A Delsarte–Yudin test of orthogonal simplices with 2, 4, 4 and 4 vertices as a ground state of 1/r² on S⁹

N = 14 classical particles lie on the unit sphere in ℝ¹⁰, and r is the chord between two. The energy E sums 1/r² over all 91 pairs, and E₀ is its minimum. The candidate is the vertices of regular simplices of 2, 4, 4 and 4 points, centred at 0 in mutually orthogonal subspaces.

Bounds are rounded outwards (lower ones down, upper ones up). Unlike other decimals, differences from a bound (also as percentages) use its printed value, and shares of the slack are rounded so that they add up.

The simplices contain 1 pair with inner product −1 and 18 pairs with inner product −1/3, and the other 72 pairs are orthogonal.

With t = x·y = 1 − r²/2, a pair has f(t) = 1/(2 − 2t). The zonal polynomials of S⁹ are P₁ = t, P₂ = (10t² − 1)/9, P₃ = (4t³ − t)/3, P₄ = (56t⁴ − 24t² + 1)/33, … Decimals are calculated from unrounded values, and then rounded.
t | partners n (mean) | f | P₂ | P₃ | P₄
−1 | 1/7 | 1/4 | 1 | −1 | 1
−1/3 | 18/7 | 3/8 | 1/81 | 5/81 | −79/2673
0 | 72/7 | 1/2 | −1/9 | 0 | 1/33
So E/N = ½ Σ n f = 43/14. The candidate's structure factors S_k = 1 + Σ n P_k are S₁ = 0, S₂ = 2/63, S₃ = 64/63, S₄ = 2866/2079, so it's a 1-design. Any configuration's S_k are sums of squares, and for h = Σ c_k P_k,
2E/N = 14c₀ − h(1) + Σ n (f − h) + Σ_(k≥1) c_k S_k.
A bound needs h ≤ f and c₁, c₂, … ≥ 0.

Interpolating f at its own −1, −1/3, −1/3, 0, 0 gives Newton coefficients 1/4, 3/16, 9/64, 9/64, 9/64, and h = 1413/2560 + (19/32) P₁ + (549/1120) P₂ + (9/32) P₃ + (297/3584) P₄. It proves E₀/N ≥ 2.8636, and misses the candidate by (c₂S₂ + c₃S₃ + c₄S₄)/2 ≈ 0.208.

In an ideal 2-design, the 13 partners would have Σt = −1, Σt² = 2/5. Radau quadrature puts them at −1 and the root of 20t + 1, with weights 0.37, 12.63. The divided differences of f at −1, −1/20, −1/20 are
order 0: 1/4, 10/21, 10/21
order 1: 5/21, 200/441
order 2: 100/441
Newton's products expand as
t + 1 = 1 + P₁
(t + 1)(t + 1/20) = 3/20 + (21/20) P₁ + (9/10) P₂
So h = 307/588 + (10/21) P₁ + (10/49) P₂. The slack f − h = (100/441)(t + 1)(t + 1/20)²/(1 − t) is nonnegative on [−1, 1). Hence E₀/N ≥ (14c₀ − h(1))/2 = (14 × 307/588 − 101/84)/2, and
3.0535 ≤ E₀/N ≤ 3.0715.

These bounds differ by 0.0180, which is 2.8% of the 0.643 saved over random positions. Of the slack, 65.5% comes from t = −1/3, 16.3% from t = 0 and 18.2% from S₂. The best of 100 numerical descents has the candidate's energy, to 0.01% of the gap, so its optimality is left open here.

Lower degrees give 3.017 (degree 1, contacts at −0.077).